Glauber dynamics of a lattice gas on the square–octagon lattice

Every site of the square–octagon lattice (each site has 2 square bonds and 1 linking bond) has a particle (●) or none (○). A configuration's weight has a factor 1/3 per square bond with both ends occupied and 0 per linking bond with both ends occupied. At rate 1 each site is redrawn given the rest. Bound the generator's least nonzero decay rate Δ, for all large periodic systems whose sides are multiples of 6 cells.

All bounds and ranges are rounded outwards (lower limits down, upper ones up). The percentage width comes from the printed bounds.

Dobrushin's bound. A one-site difference between two coupled copies heals at rate 1. It spreads to a neighbour no faster than its influence, the total variation by which it changes that neighbour's law. So Δ ≥ 1 − Σ influence. Throughout, outside neighbours are treated as independent, even if shared or adjacent, which only adds cases. A site's law, as one neighbour (the partner) changes, with one row for each value of its odds:
other neighbours | odds ●:○ without the partner | P(●) if the partner is ●, ○ | influence
square bond:
square ●, linking ● | 0:1 | 0, 0 | 0
square ●, linking ○ | 1:3 | 1/10, 1/4 | 3/20
square ○, linking ○ | 1:1 | 1/4, 1/2 | 1/4
linking bond:
square ●● | 1:9 | 0, 1/10 | 1/10
square ●○ | 1:3 | 0, 1/4 | 1/4
square ○○ | 1:1 | 0, 1/2 | 1/2
Here 1 − (2·1/4 + 1·1/2) is 0, so it fails.

Pairs. Minus the generator is a sum H of projectors hₓ = 1 − (conditional average over site x), which commute unless adjacent, so H² ≥ H + Σ{h,h′} over bonds. Also {h,h′} ≥ −c(h + h′), with c the two sites' maximal correlation given the rest. The largest distinct values:
bond | their odds without each other | joint weights | c²
square | 1:1, 1:1 | [[1,3], [3,3]] | 6²/(4·6·4·6) = 1/16
linking | 1:1, 1:1 | [[0,1], [1,1]] | 1²/(1·2·1·2) = 1/4
So the largest c on each bond equals the largest influence, and this gains nothing on Dobrushin.

The coefficient of h may depend on the other sites, which h leaves alone. An exact check shows {h,h′} + ah + a′h′ ≥ 0 with these a, listed by the site's odds without its partner, for partner ●, ○ (a dash where h vanishes):
square bond: 1:3 → 0.36, 0.13; 1:1 → 0.44, 0.16
linking bond: 1:9 → –, 0.11; 1:3 → –, 0.26; 1:1 → –, 0.51
Over its bonds, a site's a add up to 2·0.36 + 0.11 = 0.83 amid square ●●, linking ○; 0.13 + 0.44 + 0.26 = 0.83 amid square ●○, linking ○; 2·0.16 + 0.51 = 0.83 amid square ○○, linking ○. The largest possible sum is 0.83, so Δ ≥ 0.17.

Clusters. A semidefinite program shares the products in H² among the bonds and the connected sets of k sites, so that each set's Σb{h,h′} + Σah is ≥ 0 for every boundary. Then Δ ≥ 1 − Σa, summed over the sets that contain a site.
k | shapes | boundary cases | Δ ≥ (each a constant) | Δ ≥ (each a depends on the neighbours) | unknowns in the latter | seconds
2 | 2 | 11 | none | 0.187 | 7 | 0.04
3 | 2 | 40 | 0.163 | 0.259 | 30 | 0.1
4 | 5 | 112 | 0.257 | 0.290 | 70 | 0.5
5 | 6 | 305 | 0.271 | 0.299 | 152 | 5
Without the positive products of non-neighbours, k = 5 gives 0.235.

Upper bound. Δ ≤ ⟨H²⟩/⟨H⟩ for any test function. Take Σεₓuₓ, with u = 1, 0 on ●, ○ and ε alternating in sign. With dₓ = hₓuₓ, the ratio is 1 + 2Σ_bonds Re(ε*ε′)⟨dd′⟩/Σ_sites |ε|²⟨d²⟩. Each average lies between its extremes over all boundary conditions of a surrounding patch:
patch | ⟨d²⟩ | ⟨dd′⟩ square | ⟨dd′⟩ linking | Δ ≤
6 sites (0.01 s) | 0.114 to 0.226 | 0.0159 to 0.0495 | 0.04 to 0.0834 | 0.683
10 sites (0.02 s) | 0.115 to 0.177 | 0.0162 to 0.0343 | 0.041 to 0.0702 | 0.586
14 sites (0.09 s) | 0.133 to 0.176 | 0.0162 to 0.0288 | 0.0459 to 0.0596 | 0.556
20 sites (1 s) | 0.148 to 0.171 | 0.0205 to 0.0278 | 0.0502 to 0.0583 | 0.467
Per cell, the last is 1 + (−8·0.0205 − 4·0.0502)/(4·0.171). So 0.299 ≤ Δ ≤ 0.467, a width of 36% of the upper bound.